Two-dimensional H₂⁺ at a bond length of 4, odd in x: bounding the mean distance from a nucleus from both sides by a moment bootstrap

An electron moves in the xz plane around two fixed nuclei on the z axis: A, of charge 1, at z = −2, and B, of charge 1, at z = 2. Its distances are a from A and b from B. E is the lowest level that is odd in x. In atomic units, without the constant Coulomb energy between A and B,
  H = −∇²/2 + V, with V = −1/a − 1/b.
Take it as known from a trial state that E ≤ −0.498233. The trial state's other means are not bounds, however. The task is to bound the mean distance from a nucleus in the exact state, without a basis set.

Use the elliptic coordinates λ = (a + b)/4 and μ = (a − b)/4, and let p = λ² − μ², so that λ ≥ 1, −1 ≤ μ ≤ 1 and V = −λ/p. The lowest state is unique and has no nodes beyond those that its symmetry forces, so it is χ times a function of λ and μ that is even in μ, where χ = x. As ∇²χ = 0, ∇²(χf) = χΔf, where Δf = ∇²f + 2∇χ·∇f/χ. Then
  |∇λ|² = (λ² − 1)/(4p), |∇μ|² = (1 − μ²)/(4p), ∇λ·∇μ = 0, Δλ = 3λ/(4p), Δμ = −3μ/(4p).
The quantity to bound is the mean of O = 2λ. In the trial state, which comes from a large variational calculation, this mean is about 3.34 (computed).

Let ψ be the lowest state, ⟨X⟩ the mean of X with weight |ψ|², and g = ∇ ln(ψ/χ). For any function f, ⟨f(H − E)⟩ = 0, which after integrating by parts reads
  ⟨f|g|²/2 + f(V − E) − Δf/4⟩ = 0.
For any vector field Y, integrating by parts gives
  ⟨Y·g + div Y/2⟩ = 0,
where div includes the weight |χ|², so that div(h∇v) = ∇h·∇v + hΔv. Here Y and ∇f must stay bounded near the charges, have no jumps, and grow at most like a power, so that no boundary term is left. The bootstrap keeps a few of these identities, forgets that they come from a wave function, and allows any probability distribution of the configuration and of g that satisfies them. The bound is the most extreme mean of any allowed distribution. An identity that this distribution already satisfies can't improve it alone. One that it violates may not either, if other distributions tie with it. To prove a bound, add the identities with multipliers, so that f and Y become sums. Completing the square in g gives
  ⟨f(V − E) − Δf/4 + div Y/2 − |Y|²/(2f)⟩ ≤ 0, provided that f ≥ 0.
As f ≥ 0, this stays true with E raised to −0.498233. Call the function in these brackets U. Then if O + U ≥ C everywhere, ⟨O⟩ ≥ C, and if O − U ≤ C everywhere, ⟨O⟩ ≤ C. “Proved” means that this was verified rigorously for all configurations by Bernstein subdivision. Proved bounds are rounded outwards. Limits are for ε → 0⁺, and a vanishing probability can still add to a mean that is large there. The distributions are rounded, so they meet even the kept identities only to within about 3% of their terms.

Each round scans a list of 26 simple identities for single additions, taking each f with its matching Y. It also looks for groups, by adding all the identities up to some degree and, if they gain, dropping the least useful in turn. It sets aside additions that gain too little, are numerically doubtful, or would bring more than 6 new identities or 14 in all. Of the rest it keeps the one with the largest estimate of ln(old gap/new gap)/(n + 1), even if another has a better bound. Here n is the number of identities added, and the gap is to the trial state's mean of O. Any other additions shown are picked afterwards, and only if their bounds are worse and don't nearly tie. The tests on the distributions also come afterwards, and play no part in the choice.

First the lower bound. Start with (1) and (2):
  (1) f = 1: ⟨|g|²⟩/2 − ⟨λ/p⟩ − E = 0.
  (2) Y = ∇λ: ⟨∇λ·g⟩ + 3⟨λ/p⟩/8 = 0.
With f = 0.3 and Y = 1.4∇λ, ⟨O⟩ ≥ 2.33 is proved.

Round 1. Some of the candidate identities:
  (3) Y = λμ∇μ: ⟨λμ∇μ·g⟩ + ⟨λ/p⟩/8 − ⟨λμ²/p⟩/2 = 0.
  (4) f = λ: ⟨λ|g|²⟩/2 − 3⟨λ/p⟩/16 − ⟨λ²/p⟩ − E⟨λ⟩ = 0.
  (5) Y = λ∇λ: ⟨λ∇λ·g⟩ + ⟨λ²/p⟩/2 − ⟨1/p⟩/8 = 0.
  (6) Y = μ²∇λ: ⟨μ²∇λ·g⟩ + 3⟨λμ²/p⟩/8 = 0.
Adding identities to those kept so far would give (computed):
  (3): ⟨O⟩ ≥ 2.79
  (4) and (5): ⟨O⟩ ≥ 2.41
  (6): ⟨O⟩ ≥ 2.37
Keep (3). With f = 6 and Y = 14∇λ − 5λμ∇μ, ⟨O⟩ ≥ 2.76 is proved.
The allowed distribution with the smallest ⟨O⟩ is about this one (computed), which no wave function has:
  probability 1 at λ = 1.39, μ = 0.61 (1.6 from B), with g = −2.33∇λ + 0.707∇μ

Round 2. Some of the candidate identities, tested on this distribution with E = −0.498233:
  (7) Y = μ∇μ: ⟨μ∇μ·g⟩ + ⟨1/p⟩/8 − ⟨μ²/p⟩/2 = 0.
    Here the left side is 0.043 + 0.080 − 0.119 ≈ 0.004.
  (8) f = λ²: ⟨λ²|g|²⟩/2 + ⟨1/p⟩/8 − ⟨λ²/p⟩/2 − ⟨λ³/p⟩ − E⟨λ²⟩ = 0.
    Here the left side is 0.83 + 0.08 − 0.62 − 1.72 + 0.96 ≈ −0.47.
  (9) Y = λ²∇λ: ⟨λ²∇λ·g⟩ + 5⟨λ³/p⟩/8 − ⟨λ/p⟩/4 = 0.
    Here the left side is −0.67 + 1.08 − 0.22 ≈ 0.19.
  (6) as above.
    Here the left side is −0.130 + 0.124 ≈ −0.006.
  (4) as above.
    Here the left side is 0.60 − 0.17 − 1.24 + 0.69 ≈ −0.12.
  (5) as above.
    Here the left side is −0.484 + 0.619 − 0.080 ≈ 0.055.
Adding identities to those kept so far would give (computed):
  (7): no gain (meaning under about 1% of what is left to gain)
  (8) and (9): no gain
  (6): no gain
  (4) and (5): ⟨O⟩ ≥ 2.98
Keep (4) and (5). Leaving one of them out would give, for example (computed):
  (4) alone: no gain
With f = 6 + 2.5λ and Y = (10 + 8λ)∇λ − 7λμ∇μ, ⟨O⟩ ≥ 2.96 is proved.
The allowed distribution with the smallest ⟨O⟩ is about this one (computed), which no wave function has:
  probability 1 at λ = 1.39, μ = 0.61 (1.6 from B), with g = −2.23∇λ + 0.63∇μ
  probability 0.094ε at λ = 1/ε + 1, μ = 0 (far away, in the midplane), with g = −3.2∇λ

Round 3. Some of the candidate identities, tested on this distribution with E = −0.498233:
  (7) as above.
    Here the left side is 0.039 + 0.080 − 0.119 ≈ 0.000.
  (10) Y = λμ²∇λ: ⟨λμ²∇λ·g⟩ + ⟨λ²μ²/p⟩/2 − ⟨μ²/p⟩/8 = 0.
    Here the left side is −0.172 + 0.230 − 0.030 ≈ 0.028.
  (11) Y = λ²μ∇μ: ⟨λ²μ∇μ·g⟩ + ⟨λ²/p⟩/8 − ⟨λ²μ²/p⟩/2 = 0.
    Here the left side is 0.075 + 0.155 − 0.230 ≈ 0.000.
  (6) as above.
    Here the left side is −0.124 + 0.124 ≈ 0.000.
  (12) f = λ³: ⟨λ³|g|²⟩/2 + 3⟨λ/p⟩/8 − 15⟨λ³/p⟩/16 − ⟨λ⁴/p⟩ − E⟨λ³⟩ = 0.
    Here the left side tends to +∞.
  (13) Y = λ³∇λ: ⟨λ³∇λ·g⟩ + 3⟨λ⁴/p⟩/4 − 3⟨λ²/p⟩/8 = 0.
    Here the left side tends to −∞.
Adding identities to those kept so far would give (computed):
  (7): no gain
  (10): no gain
  (11): no gain
  (6): no gain
  (12) and (13): ⟨O⟩ ≥ 3.09
Keep (12) and (13). With f = 10.3 − 2.6λ + 0.04λ³ and Y = (15 − 0.5λ − 0.06λ³)∇λ − 5λμ∇μ, ⟨O⟩ ≥ 3.08 is proved.
The allowed distribution with the smallest ⟨O⟩ is about this one (computed), which no wave function has:
  probability 0.846 at λ = 1.47, μ = 0.47 (2.0 from B), with g = −2.13∇λ + 0.52∇μ
  probability 0.11 at λ = 2.41, μ = 0 (in the midplane), with g = −2.82∇λ
  probability 0.044 at λ = 1, μ = 0.88 (between A and B, 0.24 from B), with g = −1.87∇λ + 0.568∇μ

Round 4. Some of the candidate identities, tested on this distribution with E = −0.498233:
  (6) as above.
    Here the left side is −0.060 + 0.110 ≈ 0.050.
  (8) as above.
    Here the left side is 1.17 + 0.08 − 0.62 − 1.85 + 1.25 ≈ 0.03.
  (9) as above.
    Here the left side is −0.96 + 1.15 − 0.22 ≈ −0.03.
  (7) as above.
    Here the left side is 0.026 + 0.081 − 0.124 ≈ −0.017.
Adding identities to those kept so far would give (computed):
  (6): ⟨O⟩ ≥ 3.131
  (8) and (9): ⟨O⟩ ≥ 3.118
  (9): no gain
  (7): ⟨O⟩ ≥ 3.188
Keep (7). With f = 27.16 − 10.4λ + 0.23λ³ and Y = (38 − 11λ + 0.08λ³)∇λ + (5λμ − 20μ)∇μ, ⟨O⟩ ≥ 3.182 is proved.

Now the upper bound. Start with (1) and (2).
No bound is found with these alone, so the search first adds (4), (5) and (7).
With f = 2.46 + 7.1λ and Y = (9 + 9λ)∇λ − 15μ∇μ, ⟨O⟩ ≤ 3.509 is proved.
The allowed distribution with the largest ⟨O⟩ is about this one (computed), which no wave function has:
  probability 0.366 at λ = 1.43, μ = 0.58 (1.7 from B), with g = −1.73∇λ + 0.69∇μ
  probability 0.29 at λ = 1.5, μ = 0.6 (1.8 from B), with g = −1.72∇λ + 0.686∇μ
  probability 0.23 at λ = 2.8, μ = 1 (on the axis, 3.6 from B), with g = −1.53∇λ + 0.671∇μ
  probability 0.058 at λ = 1, μ = 0.53 (between A and B, 0.94 from B), with g = −1.88∇λ + 0.832∇μ
  probability 0.056 at λ = 1.59, μ = 0.62 (1.9 from B), with g = −1.7∇λ + 0.676∇μ

Round 1. Some of the candidate identities, tested on this distribution with E = −0.498233:
  (14) f = μ²: ⟨μ²|g|²⟩/2 − ⟨1/p⟩/8 + ⟨μ²/p⟩/2 − ⟨λμ²/p⟩ − E⟨μ²⟩ = 0.
    Here the left side is 0.133 − 0.064 + 0.097 − 0.319 + 0.247 ≈ 0.094.
  (6) as above.
    Here the left side is −0.157 + 0.120 ≈ −0.037.
Adding identities to those kept so far would give (computed):
  (6) and (14): ⟨O⟩ ≤ 3.401
Keep (6) and (14). Leaving one of them out would give, for example (computed):
  (14) alone: ⟨O⟩ ≤ 3.435
  (6) alone: ⟨O⟩ ≤ 3.486
With f = 3.69 + 8.9λ + 3.5μ² and Y = (11.5 + 13λ + 4μ²)∇λ − 17μ∇μ, ⟨O⟩ ≤ 3.405 is proved.
The allowed distribution with the largest ⟨O⟩ is about this one (computed), which no wave function has:
  probability 0.571 at λ = 1.39, μ = 0.52 (1.7 from B), with g = −1.8∇λ + 0.52∇μ
  probability 0.22 at λ = 2.7, μ = 0 (in the midplane), with g = −1.68∇λ
  probability 0.14 at λ = 1.75, μ = 1 (on the axis, 1.5 from B), with g = −1.68∇λ + 0.747∇μ
  probability 0.069 at λ = 1, μ = 0.4 (between A and B, 1.2 from B), with g = −1.91∇λ + 0.52∇μ

Round 2. Some of the candidate identities, tested on this distribution with E = −0.498233:
  (11) as above.
    Here the left side is 0.036 + 0.147 − 0.200 ≈ −0.017.
  (3) as above.
    Here the left side is 0.027 + 0.095 − 0.131 ≈ −0.009.
  (12) as above.
    Here the left side is 1.96 + 0.29 − 1.84 − 3.61 + 3.33 ≈ 0.13.
  (13) as above.
    Here the left side is −2.27 + 2.70 − 0.44 ≈ −0.01.
Adding identities to those kept so far would give (computed):
  (11): ⟨O⟩ ≤ 3.387
  (3): ⟨O⟩ ≤ 3.370
  (12) and (13): ⟨O⟩ ≤ 3.378
Keep (3). With f = 3.04 + 10.29λ + 3.8μ² and Y = (9.47 + 16λ + 7μ²)∇λ + (−7.6μ − 7λμ)∇μ, ⟨O⟩ ≤ 3.372 is proved.
The allowed distribution with the largest ⟨O⟩ is about this one (computed), which no wave function has:
  probability 0.791 at λ = 1.69, μ = 0.57 (2.2 from B), with g = −1.79∇λ + 0.51∇μ
  probability 0.14 at λ = 1, μ = 0.3 (between A and B, 1.4 from B), with g = −1.91∇λ + 0.32∇μ
  probability 0.048 at λ = 4, μ = 0 (in the midplane), with g = −1.66∇λ
  probability 0.021 at λ = 1.18, μ = 1 (on the axis, 0.36 from B), with g = −1.86∇λ + 0.836∇μ

Round 3. Some of the candidate identities, tested on this distribution with E = −0.498233:
  (15) f = λμ⁴: ⟨λμ⁴|g|²⟩/2 − 3⟨λμ²/p⟩/4 + 21⟨λμ⁴/p⟩/16 − ⟨λ²μ⁴/p⟩ − E⟨λμ⁴⟩ = 0.
    Here the left side is 0.053 − 0.186 + 0.158 − 0.170 + 0.083 ≈ −0.062.
  (16) Y = λμ⁴∇λ: ⟨λμ⁴∇λ·g⟩ + ⟨λ²μ⁴/p⟩/2 − ⟨μ⁴/p⟩/8 = 0.
    Here the left side is −0.0578 + 0.0850 − 0.0110 ≈ 0.0162.
  (17) Y = μ³∇μ: ⟨μ³∇μ·g⟩ + 3⟨μ²/p⟩/8 − 3⟨μ⁴/p⟩/4 = 0.
    Here the left side is 0.0053 + 0.0633 − 0.0658 ≈ 0.0028.
  (8) as above.
    Here the left side is 0.95 + 0.07 − 0.58 − 1.94 + 1.59 ≈ 0.09.
  (9) as above.
    Here the left side is −1.05 + 1.21 − 0.19 ≈ −0.03.
Adding identities to those kept so far would give (computed):
  (15) and (16): ⟨O⟩ ≤ 3.355
  (17): ⟨O⟩ ≤ 3.369
  (8) and (9): ⟨O⟩ ≤ 3.357
Keep (15) and (16). Leaving one of them out would give, for example (computed):
  (16) alone: ⟨O⟩ ≤ 3.369
  (15) alone: ⟨O⟩ ≤ 3.365
With f = 3.662 + 11.313λ + 2.96μ² − 0.75λμ⁴ and Y = (10.5 + 18.1λ + 6μ² − 1.5λμ⁴)∇λ + (−6.6μ − 10λμ)∇μ, ⟨O⟩ ≤ 3.3557 is proved.
The allowed distribution with the largest ⟨O⟩ is about this one (computed), which no wave function has:
  probability 0.326 at λ = 1.49, μ = 0.71 (1.6 from B), with g = −1.84∇λ + 0.703∇μ
  probability 0.26 at λ = 1.18, μ = 0 (in the midplane), with g = −1.87∇λ
  probability 0.2 at λ = 1.83, μ = 0.7 (2.3 from B), with g = −1.8∇λ + 0.684∇μ
  probability 0.19 at λ = 2.4, μ = 0 (in the midplane), with g = −1.75∇λ
  probability 0.013 at λ = 1, μ = 0.86 (between A and B, 0.28 from B), with g = −1.92∇λ + 0.852∇μ
  probability 0.01 at λ = 2, μ = 0.7 (2.6 from B), with g = −1.79∇λ + 0.68∇μ
  probability 0.001 at λ = 20, μ = 1 (on the axis, 38 from B), with g = −1.6∇λ + 0.948∇μ

Round 4. Some of the candidate identities, tested on this distribution with E = −0.498233:
  (8) as above.
    Here the left side is 0.99 + 0.07 − 0.58 − 1.91 + 1.65 ≈ 0.22.
  (9) as above.
    Here the left side is −1.10 + 1.20 − 0.19 ≈ −0.09.
  (10) as above.
    Here the left side is −0.158 + 0.185 − 0.021 ≈ 0.006.
  (18) f = λ²μ²: ⟨λ²μ²|g|²⟩/2 − ⟨λ²/p⟩/8 + ⟨μ²/p⟩/8 − ⟨λ³μ²/p⟩ − E⟨λ²μ²⟩ = 0.
    Here the left side is 0.365 − 0.146 + 0.021 − 0.595 + 0.559 ≈ 0.204.
  (19) Y = λ²μ²∇λ: ⟨λ²μ²∇λ·g⟩ + 5⟨λ³μ²/p⟩/8 − ⟨λμ²/p⟩/4 = 0.
    Here the left side is −0.408 + 0.372 − 0.061 ≈ −0.097.
Adding identities to those kept so far would give (computed):
  (8) and (9): ⟨O⟩ ≤ 3.3507
  (10): no gain
  (18) and (19): ⟨O⟩ ≤ 3.3548
Keep (8) and (9). Leaving one of them out would give, for example (computed):
  (8) alone: ⟨O⟩ ≤ 3.3544
With f = 6.474 + 5.58λ + 1.6λ² + 3.1μ² − 0.52λμ⁴ and Y = (13.603 + 8.9λ + 3λ² + 5.2μ² − 1.3λμ⁴)∇λ + (−10μ − 6λμ)∇μ, ⟨O⟩ ≤ 3.3512 is proved.

Together, 3.182 ≤ ⟨O⟩ ≤ 3.3512.